Three charges in a plane, odd under reflection: bounding the mean inverse distance between particles 1 and 2 from both sides by a moment bootstrap

Particles 1, 2 and 3 move in the xy plane with masses 1, 1 and 4 and charges −1, −1 and 4, and their centre of mass is at rest. The distances of 1 and 2 from 3 are a and b, and from each other u. Throughout, ∇² stands for Σ∇ᵢ²/mᵢ and ∇f·∇g for Σ∇ᵢf·∇ᵢg/mᵢ, summed over the moving particles. E is the lowest level with orbital angular momentum 0 whose spatial wave function is odd under y → −y. In units with ħ = 1, in which the Coulomb energy of unit charges at unit distance is 1,
  H = −∇²/2 + V, with V = −4/a − 4/b + 1/u.
Take it as known from a trial state that E ≤ −4.8329. The trial state's other means are not bounds, however. The task is to bound the mean inverse distance between particles 1 and 2 in the exact state, without a basis set.

The configurations are |a − b| ≤ u ≤ a + b. The cosines of the triangle's angles at 1, 2 and 3 are c₁ = (a² + u² − b²)/(2au), c₂ = (b² + u² − a²)/(2bu) and c = (a² + b² − u²)/(2ab). The Cartesian coordinates x₁, y₁, x₂, y₂ are measured from 3. The lowest state is unique and has no nodes beyond those that its symmetry forces, so it is χ times a function of a, b and u that is symmetric in a and b, where χ = x₁y₂ − y₁x₂. As ∇²χ = 0, ∇²(χf) = χΔf, where Δf = ∇²f + 2∇χ·∇f/χ. Then
  |∇a|² = 5/4, |∇b|² = 5/4, |∇u|² = 2, ∇a·∇b = c/4, ∇a·∇u = c₁, ∇b·∇u = c₂, Δa = 15/(4a), Δb = 15/(4b), Δu = 6/u.
The quantity to bound is the mean of O = 1/u. In the trial state, which comes from a large variational calculation, this mean is about 0.842 (computed).

Let ψ be the lowest state, ⟨X⟩ the mean of X with weight |ψ|², and g = ∇ ln(ψ/χ). For any function f, ⟨f(H − E)⟩ = 0, which after integrating by parts reads
  ⟨f|g|²/2 + f(V − E) − Δf/4⟩ = 0.
For any vector field Y, integrating by parts gives
  ⟨Y·g + div Y/2⟩ = 0,
where div includes the weight |χ|², so that div(h∇v) = ∇h·∇v + hΔv. Here Y and ∇f must stay bounded near the charges, have no jumps, and grow at most like a power, so that no boundary term is left. The bootstrap keeps a few of these identities, forgets that they come from a wave function, and allows any probability distribution of the configuration and of g that satisfies them. The bound is the most extreme mean of any allowed distribution. An identity that this distribution already satisfies can't improve it alone. One that it violates may not either, if other distributions tie with it. To prove a bound, add the identities with multipliers, so that f and Y become sums, and κ multiplies the virial theorem, ⟨|g|²/2 − V′/2⟩ = 0, where V′ is the derivative of V with respect to a dilation, which multiplies each term by its degree in length. Completing the square in g gives
  ⟨f(V − E) − κV′/2 − Δf/4 + div Y/2 − |Y|²/(2(f + κ))⟩ ≤ 0, provided that f ≥ 0 and f + κ ≥ 0.
As f ≥ 0, this stays true with E raised to −4.8329. Call the function in these brackets U. Then if O + U ≥ C everywhere, ⟨O⟩ ≥ C, and if O − U ≤ C everywhere, ⟨O⟩ ≤ C. “Proved” means that this was verified rigorously for all configurations by Bernstein subdivision. Proved bounds are rounded outwards. Limits are for ε → 0⁺, and a vanishing probability can still add to a mean that is large there. The distributions are rounded, so they meet even the kept identities only to within about 3% of their terms.

Each round scans a list of 25 simple identities for single additions, taking each f with its matching Y. It also looks for groups, by adding all the identities up to some degree and, if they gain, dropping the least useful in turn. It sets aside additions that gain too little, are numerically doubtful, or would bring more than 8 new identities or 18 in all. Of the rest it keeps the one with the largest estimate of ln(old gap/new gap)/(n + 1), even if another has a better bound. Here n is the number of identities added, and the gap is to the trial state's mean of O. Any other additions shown are picked afterwards, and only if their bounds are worse and don't nearly tie. The tests on the distributions also come afterwards, and play no part in the choice.

First the lower bound. Start with (1) and (2):
  (1) f = 1: ⟨|g|²⟩/2 − 4⟨1/a⟩ − 4⟨1/b⟩ + ⟨1/u⟩ − E = 0.
  (2) Y = ∇a + ∇b: ⟨∇a·g⟩ + ⟨∇b·g⟩ + 15⟨1/a⟩/8 + 15⟨1/b⟩/8 = 0.
These alone give nothing beyond the range of O itself (computed).

Round 1. Some of the candidate identities:
  (3) Y = ∇u: ⟨∇u·g⟩ + 3⟨1/u⟩ = 0.
  (4) The virial theorem, from ⟨[H, G]⟩ = 0 for the generator G of dilations: ⟨|g|²⟩/2 − 2⟨1/a⟩ − 2⟨1/b⟩ + ⟨1/u⟩/2 = 0.
  (5) f = a + b: ⟨(a + b)|g|²⟩/2 − 15⟨1/a⟩/16 − 15⟨1/b⟩/16 − 8 − 4⟨a/b⟩ + ⟨a/u⟩ − 4⟨b/a⟩ + ⟨b/u⟩ − E⟨a + b⟩ = 0.
  (6) Y = a∇b + b∇a: ⟨b∇a·g⟩ + ⟨a∇b·g⟩ + 15⟨a/b⟩/8 + 15⟨b/a⟩/8 + ⟨c⟩/4 = 0.
Adding identities to those kept so far would give (computed):
  (3): no gain (meaning under about 1% of what is left to gain)
  (4): no gain
  (5) and (6): ⟨O⟩ ≥ 0.54
Keep (5) and (6). With f = 0.18 + 0.11a + 0.11b and Y = (0.45 + 0.3b)∇a + (0.45 + 0.3a)∇b, ⟨O⟩ ≥ 0.52 is proved.
The allowed distribution with the smallest ⟨O⟩ is about this one (computed), which no wave function has:
  probability 0.65 at a = 0.99, b = 0.99, u = 1.77 (127° apart as seen from 3), with g = −1.88∇a − 1.88∇b
  probability 0.35 at a = 2.57, b = 0.53, u = 2.04 (in line on the same side of 3), with g = −1.17∇a − 2.34∇b
  probability 0.23ε² at a = ε + ε², b = ε², u = ε (both at 3, in line on the same side of 3), with g = −2.5∇a − 2.5∇b

Round 2. Some of the candidate identities, tested on this distribution with E = −4.8329:
  (3) as above.
    Here the left side is −1.78 + 1.62 ≈ −0.16.
  (7) Y = a∇u + b∇u: ⟨(a + b)∇u·g⟩ + ⟨c₁ + c₂⟩/2 + 3⟨a/u⟩ + 3⟨b/u⟩ = 0.
    Here the left side is −3.06 + 0.58 + 2.41 + 1.36 ≈ 1.29.
  (8) f = u: ⟨u|g|²⟩/2 − 3⟨1/u⟩/2 + 1 − 4⟨u/a⟩ − 4⟨u/b⟩ − E⟨u⟩ = 0.
    Here the left side is 8.0 − 0.8 + 1.0 − 5.8 − 10.0 + 9.0 ≈ 1.4.
  (9) Y = u∇a + u∇b: ⟨u∇a·g⟩ + ⟨u∇b·g⟩ + ⟨c₁ + c₂⟩/2 + 15⟨u/a⟩/8 + 15⟨u/b⟩/8 = 0.
    Here the left side is −3.84 − 4.68 + 0.58 + 2.70 + 4.70 ≈ −0.54.
  (10) Y = u∇u: ⟨u∇u·g⟩ + 4 = 0.
    Here the left side is −3.03 + 4.00 ≈ 0.97.
  (4) as above.
    Here the left side is 4.26 − 1.59 − 3.09 + 0.27 ≈ −0.15.
Adding identities to those kept so far would give (computed):
  (3): no gain
  (7): no gain
  (3), (8), (9) and (10): ⟨O⟩ ≥ 0.76
  (4): ⟨O⟩ ≥ 0.55
Keep (3), (8), (9) and (10). Leaving one of them out would give, for example (computed):
  (3), (8) and (9) alone: ⟨O⟩ ≥ 0.57
  (3), (8) and (10) alone: ⟨O⟩ ≥ 0.64
With f = 0.001 + 0.14a + 0.14b + 0.415u and Y = (0.1 + 0.5b + 0.7u)∇a + (0.1 + 0.5a + 0.7u)∇b + (0.23u − 0.123)∇u, ⟨O⟩ ≥ 0.752 is proved.
The allowed distribution with the smallest ⟨O⟩ is about this one (computed), which no wave function has:
  probability 0.81 at a = 1.45, b = 0.63, u = 1.64 (96° apart as seen from 3), with g = −1.61∇a − 2.03∇b − 0.26∇u
  probability 0.19 at a = 1.04, b = 0.3, u = 0.74 (in line on the same side of 3), with g = −1.55∇a − 2.3∇b − 0.095∇u
  probability 0.082ε² at a = 1/ε² + 1/ε, b = 1/ε², u = 1/ε (both far away, in line on the same side of 3), with g = −1.79∇a − 1.79∇b
  probability 0.042ε² at a = 1/ε² + 0.5/ε, b = 0.5/ε, u = 1/ε² + 1/ε (both far away, in line on opposite sides of 3), with g = −1.26∇a − 2.16∇b − 0.41∇u

Round 3. Some of the candidate identities, tested on this distribution with E = −4.8329:
  (7) as above.
    Here the left side is −5.05 + 0.57 + 2.95 + 1.16 ≈ −0.37.
  (11) f = ab: ⟨ab|g|²⟩/2 − 15⟨a/b⟩/16 − 15⟨b/a⟩/16 − 4⟨a⟩ + ⟨ab/u⟩ − 4⟨b⟩ − ⟨c⟩/8 − E⟨ab⟩ = 0.
    Here the left side tends to +∞.
  (4) as above.
    Here the left side is 4.97 − 1.48 − 3.84 + 0.38 ≈ 0.03.
  (12) f = u²: ⟨u²|g|²⟩/2 − 4 − 4⟨u²/a⟩ − 4⟨u²/b⟩ + ⟨u⟩ − E⟨u²⟩ = 0.
    Here the left side tends to +∞.
  (13) Y = u²∇a + u²∇b: ⟨u²∇a·g⟩ + ⟨u²∇b·g⟩ + 15⟨u²/a⟩/8 + 15⟨u²/b⟩/8 + ⟨u(c₁ + c₂)⟩ = 0.
    Here the left side tends to −∞.
Adding identities to those kept so far would give (computed):
  (7): ⟨O⟩ ≥ 0.762
  (11): ⟨O⟩ ≥ 0.780
  (4): no gain
  (12) and (13): no gain
Keep (11). With f = 0.0403 + 0.108a + 0.108b + 0.393u + 0.006ab and Y = (0.16 + 0.482b + 0.6u)∇a + (0.16 + 0.482a + 0.6u)∇b + (0.23u − 0.15)∇u, ⟨O⟩ ≥ 0.778 is proved.
One more round was tried, but did not end in a better proved bound.

Now the upper bound. Start with (1) and (2).
With f = 1 and Y = 2.14∇a + 2.14∇b, ⟨O⟩ ≤ 2.04 is proved.
The allowed distribution with the largest ⟨O⟩ is about this one (computed), which no wave function has:
  probability 1 at a = 2, b = 1, u = 1 (in line on the same side of 3), with g = −2.14∇a − 2.14∇b
  probability 1.9ε at a = 1 + ε, b = ε, u = 1 (particle 2 at 3, in line on the same side of 3), with g = −2.14∇a − 2.14∇b
  probability 0.99ε at a = 1 + ε, b = 1, u = ε (particles 1 and 2 together), with g = −2.14∇a − 2.14∇b

Round 1. Some of the candidate identities, tested on this distribution with E = −4.8329:
  (5) as above.
    Here the left side is 20.6 − 0.5 − 2.7 − 8.0 − 15.6 + 3.0 − 2.0 + 2.0 + 14.5 ≈ 11.3.
  (6) as above.
    Here the left side is −3.21 − 6.42 + 7.31 + 0.94 + 0.25 ≈ −1.13.
  (14) Y = a∇a + b∇b: ⟨a∇a·g⟩ + ⟨b∇b·g⟩ + 5 = 0.
    Here the left side is −6.42 − 3.21 + 5.00 ≈ −4.63.
  (8) as above.
    Here the left side is 6.9 − 3.0 + 1.0 − 2.0 − 11.6 + 4.8 ≈ −3.9.
  (9) as above.
    Here the left side is −3.21 − 3.21 + 0 + 0.94 + 5.44 ≈ −0.04.
  (3) as above.
    Here the left side is 0 + 5.97 ≈ 5.97.
Adding identities to those kept so far would give (computed):
  (5), (6) and (14): no gain
  (8) and (9): no gain
  (3): ⟨O⟩ ≤ 1.09
Keep (3). With f = 0.403 and Y = 0.86∇a + 0.86∇b + 0.2∇u, ⟨O⟩ ≤ 1.11 is proved.
The allowed distribution with the largest ⟨O⟩ is about this one (computed), which no wave function has:
  probability 0.59 at a = 1/ε, b = 1/ε, u = 1/ε (both far away, 60° apart as seen from 3), with g = −2.13∇a − 2.13∇b − 0.5∇u
  probability 0.41 at a = 2750, b = 2750, u = 2900 (64° apart as seen from 3), with g = −2.13∇a − 2.13∇b − 0.5∇u
  probability 3.2ε at a = 1 + ε, b = ε, u = 1 (particle 2 at 3, in line on the same side of 3), with g = −2.13∇a − 2.13∇b − 0.5∇u
  probability 0.12ε at a = 1.083ε, b = 1.028ε, u = 0.111ε (both at 3, 5° apart as seen from 3), with g = −2.13∇a − 2.13∇b − 0.5∇u

Round 2. Some of the candidate identities, tested on this distribution with E = −4.8329:
  (5) as above.
    Here the left side tends to +∞.
  (6) as above.
    Here the left side tends to −∞.
  (14) as above.
    Here the left side tends to −∞.
  (4) as above.
    Here the left side is 7.55 − 0.22 − 6.63 + 0.54 ≈ 1.24.
  (15) f = au + bu: ⟨(au + bu)|g|²⟩/2 − ⟨c₁ + c₂⟩/2 − 3⟨a/u⟩/2 − 15⟨u/a⟩/16 − 3⟨b/u⟩/2 − 15⟨u/b⟩/16 + ⟨a⟩ − 4⟨au/b⟩ − 4⟨bu/a⟩ + ⟨b⟩ − 8⟨u⟩ − E⟨au + bu⟩ = 0.
    Here the left side tends to +∞.
  (16) Y = au∇b + bu∇a: ⟨bu∇a·g⟩ + ⟨au∇b·g⟩ + 15⟨au/b⟩/8 + 15⟨bu/a⟩/8 + ⟨ac₂⟩/2 + ⟨bc₁⟩/2 + ⟨uc⟩/4 = 0.
    Here the left side tends to −∞.
  (17) Y = au∇a + bu∇b: ⟨au∇a·g⟩ + ⟨bu∇b·g⟩ + 5⟨u⟩ + ⟨ac₁⟩/2 + ⟨bc₂⟩/2 = 0.
    Here the left side tends to −∞.
Adding identities to those kept so far would give (computed):
  (5), (6) and (14): ⟨O⟩ ≤ 1.088
  (4): ⟨O⟩ ≤ 0.963
  (15), (16) and (17): no gain
Keep (4). With f = 0.242, Y = 0.73∇a + 0.73∇b + 0.22∇u and κ = 0.2, ⟨O⟩ ≤ 0.968 is proved.
The allowed distribution with the largest ⟨O⟩ is about this one (computed), which no wave function has:
  probability 1 at a = 0.86/ε, b = 0.86/ε, u = 1/ε (both far away, 71° apart as seen from 3), with g = −1.65∇a − 1.65∇b − 0.498∇u
  probability 2.5ε at a = 1 + ε, b = ε, u = 1 (particle 2 at 3, in line on the same side of 3), with g = −1.65∇a − 1.65∇b − 0.498∇u
  probability 0.11ε at a = 1.0825ε, b = 1.0275ε, u = 0.11ε (both at 3, 5° apart as seen from 3), with g = −1.65∇a − 1.65∇b − 0.498∇u

Round 3. Some of the candidate identities, tested on this distribution with E = −4.8329:
  (12) as above.
    Here the left side tends to +∞.
  (13) as above.
    Here the left side tends to −∞.
  (8) as above.
    Here the left side tends to +∞.
  (9) as above.
    Here the left side tends to −∞.
  (10) as above.
    Here the left side tends to −∞.
  (5) as above.
    Here the left side tends to +∞.
  (6) as above.
    Here the left side tends to −∞.
  (7) as above.
    Here the left side tends to −∞.
  (14) as above.
    Here the left side tends to −∞.
Adding identities to those kept so far would give (computed):
  (12) and (13): no gain
  (5), (6), (7), (8), (9), (10) and (14): ⟨O⟩ ≤ 0.905
  (5), (6) and (14): no gain
Keep (5), (6), (7), (8), (9), (10) and (14). Leaving one of them out would give, for example (computed):
  (5), (6), (7), (8), (9) and (10) alone: ⟨O⟩ ≤ 0.961
  (5), (6), (8), (9), (10) and (14) alone: ⟨O⟩ ≤ 0.915
With f = 0.3035 + 0.192a + 0.192b − 0.169u, Y = (1 + 0.33a + 0.35b − 0.3u)∇a + (1 + 0.35a + 0.33b − 0.3u)∇b + (0.164 − 0.06a − 0.06b + 0.066u)∇u and κ = 0.24, ⟨O⟩ ≤ 0.907 is proved.
The allowed distribution with the largest ⟨O⟩ is about this one (computed), which no wave function has:
  probability 0.768 at a = 0.76, b = 0.75, u = 0.93 (76° apart as seen from 3), with g = −1.83∇a − 1.83∇b − 0.2∇u
  probability 0.14 at a = 1.75, b = 1.35, u = 3.1 (in line on opposite sides of 3), with g = −1.82∇a − 1.83∇b − 0.3∇u
  probability 0.075 at a = 2.9, b = 0.29, u = 2.61 (in line on the same side of 3), with g = −1.78∇a − 1.86∇b − 0.2∇u
  probability 0.017 at a = 1.5, b = 1.5, u = 3 (in line on opposite sides of 3), with g = −1.83∇a − 1.83∇b − 0.3∇u
  probability 0.13ε² at a = ε + ε², b = ε², u = ε (both at 3, in line on the same side of 3), with g = −1.84∇a − 1.84∇b − 0.3∇u
  probability 0.063ε² at a = 1/ε² + 1/ε, b = 1/ε², u = 1/ε (both far away, in line on the same side of 3), with g = −1.77∇a − 1.77∇b + 0.31∇u

Round 4. Some of the candidate identities, tested on this distribution with E = −4.8329:
  (12) as above.
    Here the left side is 12.9 − 4.0 − 7.7 − 15.0 + 1.4 + 13.2 ≈ 0.8.
  (18) Y = u²∇u: ⟨u²∇u·g⟩ + 5⟨u⟩ = 0.
    Here the left side is −8.26 + 6.97 ≈ −1.29.
  (15) as above.
    Here the left side tends to +∞.
  (16) as above.
    Here the left side tends to −∞.
  (19) Y = au∇u + bu∇u: ⟨(au + bu)∇u·g⟩ + 4⟨a⟩ + 4⟨b⟩ + ⟨u(c₁ + c₂)⟩/2 = 0.
    Here the left side tends to +∞.
  (11) as above.
    Here the left side tends to +∞.
  (20) Y = ab∇a + ab∇b: ⟨ab∇a·g⟩ + ⟨ab∇b·g⟩ + ⟨a(20 + c)⟩/8 + ⟨b(20 + c)⟩/8 = 0.
    Here the left side tends to −∞.
  (17) as above.
    Here the left side tends to −∞.
  (13) as above.
    Here the left side is −6.47 − 6.37 + 3.60 + 7.02 + 1.85 ≈ −0.37.
Adding identities to those kept so far would give (computed):
  (11), (12), (15), (16), (18), (19) and (20): ⟨O⟩ ≤ 0.865
  (11) and (20): ⟨O⟩ ≤ 0.903
  (15), (16) and (17): ⟨O⟩ ≤ 0.890
  (12) and (13): no gain
Keep (11), (12), (15), (16), (18), (19) and (20). Leaving one of them out would give, for example (computed):
  (11), (12), (15), (16), (18) and (19) alone: ⟨O⟩ ≤ 0.868
  (11), (12), (15), (16), (18) and (20) alone: ⟨O⟩ ≤ 0.889
With f = 0.3195 + 0.3038a + 0.3038b − 0.2604u + 0.028ab + 0.0197au + 0.0197bu − 0.0125u², Y = (1.143 + 0.6a + 0.667b − 0.552u + 0.05ab + 0.02bu)∇a + (1.143 + 0.667a + 0.6b − 0.552u + 0.05ab + 0.02au)∇b + (0.0484 − 0.08a − 0.08b + 0.124u + 0.06au + 0.06bu − 0.06u²)∇u and κ = 0.29, ⟨O⟩ ≤ 0.866 is proved.

Together, 0.778 ≤ ⟨O⟩ ≤ 0.866.